Casimir bounds for Mn₈Ni₄ as a cubane inside an eight-membered ring

Sites 1…5, 7, 9, 11 are Mn²⁺ (s = 5/2); sites 6, 8, 10, 12 are Ni²⁺ (s = 1). H = Σ J Sᵢ·Sⱼ over 26 bonds (model values, cm⁻¹):
J = 8 on 5–6, 5–12, 6–7, 7–8, 8–9, 9–10, 10–11, 11–12
J = 6 on 1–2, 1–3, 1–4, 2–3, 2–4, 3–4
J = 2 on 1–5, 1–6, 1–12, 2–6, 2–7, 2–8, 3–8, 3–9, 3–10, 4–10, 4–11, 4–12
Bound E₀, the lowest of its 1.4×10⁸ energies, by splitting H into solvable pieces.

Bounds are rounded outwards (lower ones down, upper ones up). Gaps, the slack and its shares come from the printed numbers.

If H is a sum of pieces, E₀ is at least the sum of their lowest eigenvalues. S(A) sums the spins on the sites A, so S(A)² = Σ s(s+1) + 2Σ Sᵢ·Sⱼ. Two such spins of sizes a and b, coupled to c (written a ⊗ b → c), have S(A)·S(B) = [c(c+1) − a(a+1) − b(b+1)]/2. Images are under the 8 symmetries generated by (2 4)(6 12)(7 11)(8 10) and (1 2)(3 4)(5 7)(8 12)(9 11).

Minimizing each bond, E₀ ≥ −6×6×(5/2)×(5/2 + 1) − 4×2×(5/2)×(5/2 + 1) − 8×2×1×(5/2 + 1) − 8×8×1×(5/2 + 1) = −665. That would need S₁·S(2…6,12) = −4×8.75 − 2×3.5 = −42, below its minimum −32.5.

A star is a site with some of its neighbours. A linear program shares the couplings among stars:
  S₁·S(2…6) ≥ −(5/2)×(11 + 1) = −30 [8 images]
  S₁·S(2,3,4,6,12) ≥ −(5/2)×(19/2 + 1) = −26.25; likewise S₂·S(1,3,4,6,8), S₃·S(1,2,4,8,10) and S₄·S(1,2,3,10,12)
  8 S₆·S(5,7) ≥ −8×1×(5 + 1) = −48; likewise S₈·S(7,9), S₁₀·S(9,11) and S₁₂·S(5,11)
Pairs in several pieces get their full J: 6×1 = 6 on 1–2, 1–3; 2×1 = 2 on 1–5, 1–6 (and pairs equivalent by symmetry). So E₀ ≥ −8×30 − 4×26.25 − 4×48 = −537. No weights do better: ⟨Sᵢ·Sⱼ⟩ = −6.25 on 1–2, 1–5; −8.75 on 1–3; −2.5 on 1–6; −3 on 5–6 (and images) obeys all such inequalities at this energy. But it makes S(1,2,3,4)² = 35 + 2×(−4×6.25 − 2×8.75) = −50, below its minimum 0.

Adding triangles and tetrahedra:
  3 S(1,2,3,4)² ≥ 0
  S₆·S(1,5,7) ≥ −1×(15/2 + 1) = −8.5 [8 images]
  0.5 S(1,5,6)² ≥ 0 [8 images]
  5 S₆·S(5,7) ≥ −5×1×(5 + 1) = −30; likewise S₈·S(7,9), S₁₀·S(9,11) and S₁₂·S(5,11)
Pairs in several pieces get their full J: 2×1 = 2 on 1–5, 1–6; 5 + 3×1 = 8 on 5–6 (and pairs equivalent by symmetry). Subtract the squares' s(s+1) terms, 20×8.75 + 4×2 = 183. So E₀ ≥ −8×8.5 − 4×30 − 183 = −371. Bicliques such as S(1,2)·S(3,4,6) gain nothing.

S(A)², S(B)² and S(A)·S(B) commute, so mixed pieces are solvable too, bonded or not:
  1.4 S₁·S(2…6,12) + 0.4 S(2…6,12)² is least at 5/2 ⊗ 4 → 3/2: 1.4×(−12.5) + 0.4×20 = −9.5 [4 images]
  −0.6 S(5,6)·S(2,3,4,11) + 0.7 S(5,6)² + 0.1 S(2,3,4,11)² is least at 7/2 ⊗ 10 → 27/2: −0.6×35 + 0.7×15.75 + 0.1×110 = 1.025 [8 images]
  0.5 S₆·S(1,5,7,11,12) + 0.05 S(1,5,7,11,12)² is least at 1 ⊗ 5 → 4: 0.5×(−6) + 0.05×30 = −1.5 [8 images]
  −0.2 S(6,10)·S(1,2,3,4) + 0.2 S(1,2,3,4)² is least at 2 ⊗ 1 → 3: −0.2×2 + 0.2×2 = 0 [2 images]
  4.6 S₆·S(5,7) + 0.4 S(5,7)² is least at 1 ⊗ 5 → 4: 4.6×(−6) + 0.4×30 = −15.6 [4 images]
  −0.2 S₁·S₈ ≥ −0.2×(5/2)×1 = −0.5; likewise S₁·S₁₀, S₂·S₁₀, S₂·S₁₂, S₃·S₆, S₃·S₁₂, S₄·S₆ and S₄·S₈
  −0.4 S₅·S₉ ≥ −0.4×(5/2)×(5/2) = −2.5; likewise S₇·S₁₁
  −1.8 S₆·S₈ ≥ −1.8×1×1 = −1.8; likewise S₆·S₁₂, S₈·S₁₀ and S₁₀·S₁₂
Pairs in several pieces get their full J: 2×1.4 + 2×0.8 + 2×0.4 + 4×0.2 = 6 on 1–2, 1–3; 1.4 + 2×0.2 + 2×0.1 = 2 on 1–5; 1.4 + 0.8 + 0.5 + 0.1 − 0.2 − 0.6 = 2 on 1–6; 0.8 + 0.2 + 2×0.1 − 2×0.6 = 0 on 1–7; 2×0.8 − 2×0.2 − 2×0.6 = 0 on 1–8; 0.8 + 2×0.2 − 2×0.6 = 0 on 1–9; 4.6 + 1.4 + 0.8 + 2×0.5 + 2×0.1 = 8 on 5–6; 0.8 + 4×0.1 − 2×0.6 = 0 on 5–7; 0.5 + 0.1 − 0.6 = 0 on 5–8; 4×0.1 − 0.4 = 0 on 5–9; 0.8 + 2×0.5 − 1.8 = 0 on 6–8 (and pairs equivalent by symmetry). Subtract the squares' s(s+1) terms, 21.6×8.75 + 9.2×2 = 207.4. So E₀ ≥ −4×9.5 + 8×1.025 − 8×1.5 − 4×15.6 − 8×0.5 − 2×2.5 − 4×1.8 − 207.4 = −327.8.

Any state's mean energy bounds E₀ from above. A collinear state with 2, 3, 5, 7, 9, 11 down frustrates 1–4, 1–6, 1–12, 2–3, 2–7, 3–9, 4–10, 4–12 and gives −4×37.5 − 8×20 − 2×12.5 − 4×5 + 4×5 + 2×12.5 + 2×37.5 = −235. In a coupled state Sᵢ acts as gᵢS(A) (projection theorem), with g = 1 at first. Joining A to B adds the energy K times the product S(A)·S(B), where K = Σ J gᵢgⱼ over the bonds between them:
  Align S(5,7) to 5: g = 1/2.
  Align S(8,12) to 2: g = 1/2.
  Align S(9,11) to 5: g = 1/2.
  S₂ with S₄, 5/2 ⊗ 5/2 → 0: product (0 − 8.75 − 8.75)/2 = −8.75, K = 6, energy −52.5.
  S₁ with S₃, 5/2 ⊗ 5/2 → 0: product (0 − 8.75 − 8.75)/2 = −8.75, K = 6, energy −52.5.
  S(5,7) with S₆, 5 ⊗ 1 → 4: product (20 − 30 − 2)/2 = −6, K = 2×8×(1/2) = 8, energy −48; g scales by (30 − 6)/20 = 6/5 and −1/5.
  S(9,11) with S₁₀, 5 ⊗ 1 → 4: product (20 − 30 − 2)/2 = −6, K = 2×8×(1/2) = 8, energy −48; g scales by (30 − 6)/20 = 6/5 and −1/5.
  S(5,6,7) with S(9,10,11), 4 ⊗ 4 → 8: product (72 − 20 − 20)/2 = 16, K = 0, energy 0; g scales by 1/2 and 1/2.
  S(5,6,7,9,10,11) with S(8,12), 8 ⊗ 2 → 6: product (42 − 72 − 6)/2 = −18, K = 4×8×(3/10)×(1/2) = 4.8, energy −86.4.
So E₀ ≤ −2×52.5 − 2×48 − 86.4 = −287.4, with S = 6 carried by S(5…12).

method | certified E₀ | relative gap to −299.45
26 bonds | ≥ −665.00 | 122%
+ 288 stars | ≥ −537.00 | 79%
+ 17 triangles and tetrahedra | ≥ −371.00 | 24%
+ 27 bicliques | ≥ −371.00 | 24%
40 pieces as above | ≥ −327.80 | 9.5%
best mixed pieces found on pairs, ≤ 6 connected sites, stars or bicliques (0.2 s) | ≥ −320.49 | 7.0%
SDP, ⟨O†O⟩ ≥ 0 for O linear in the spins (13 moments, <0.1 s) | ≥ −381.74 | 27%
SDP, O quadratic (330 moments, 0.3 s) | ≥ −303.86 | 1.5%
collinear | ≤ −235.00 | 22%
coupled | ≤ −287.40 | 4.0%
matrix-product state (80 multiplets kept, S = 5, 5 s) | ≤ −299.45 | 0

Uncertified ⟨Sᵢ·Sⱼ⟩, averaged over images, in the matrix-product state (coupled state in brackets): −0.77 (0.00) on 1–2, −6.86 (−8.75) on 1–3, −2.58 (0.00) on 1–5, 0.25 (0.00) on 1–6, −2.84 (−2.85) on 5–6. The last split's slack, −299.45 + 327.8 = 28.35, divides among its pieces by how far their means in that state (from unrounded correlations) exceed their minima:
piece | mean | minimum | share with images
−0.6 S(5,6)·S(2,3,4,11) + 0.7 S(5,6)² + 0.1 S(2,3,4,11)² | 2.28 | 1.025 | 35%
1.4 S₁·S(2…6,12) + 0.4 S(2…6,12)² | −8.3 | −9.5 | 17%
0.5 S₆·S(1,5,7,11,12) + 0.05 S(1,5,7,11,12)² | −0.95 | −1.5 | 16%
−0.2 S₁·S₈ | 0.01 | −0.5 | 14%
4.6 S₆·S(5,7) + 0.4 S(5,7)² | −15.09 | −15.6 | 7%
−0.4 S₅·S₉ | −1.65 | −2.5 | 6%
−1.8 S₆·S₈ | −1.54 | −1.8 | 4%
−0.2 S(6,10)·S(1,2,3,4) + 0.2 S(1,2,3,4)² | 0.14 | 0 | 1%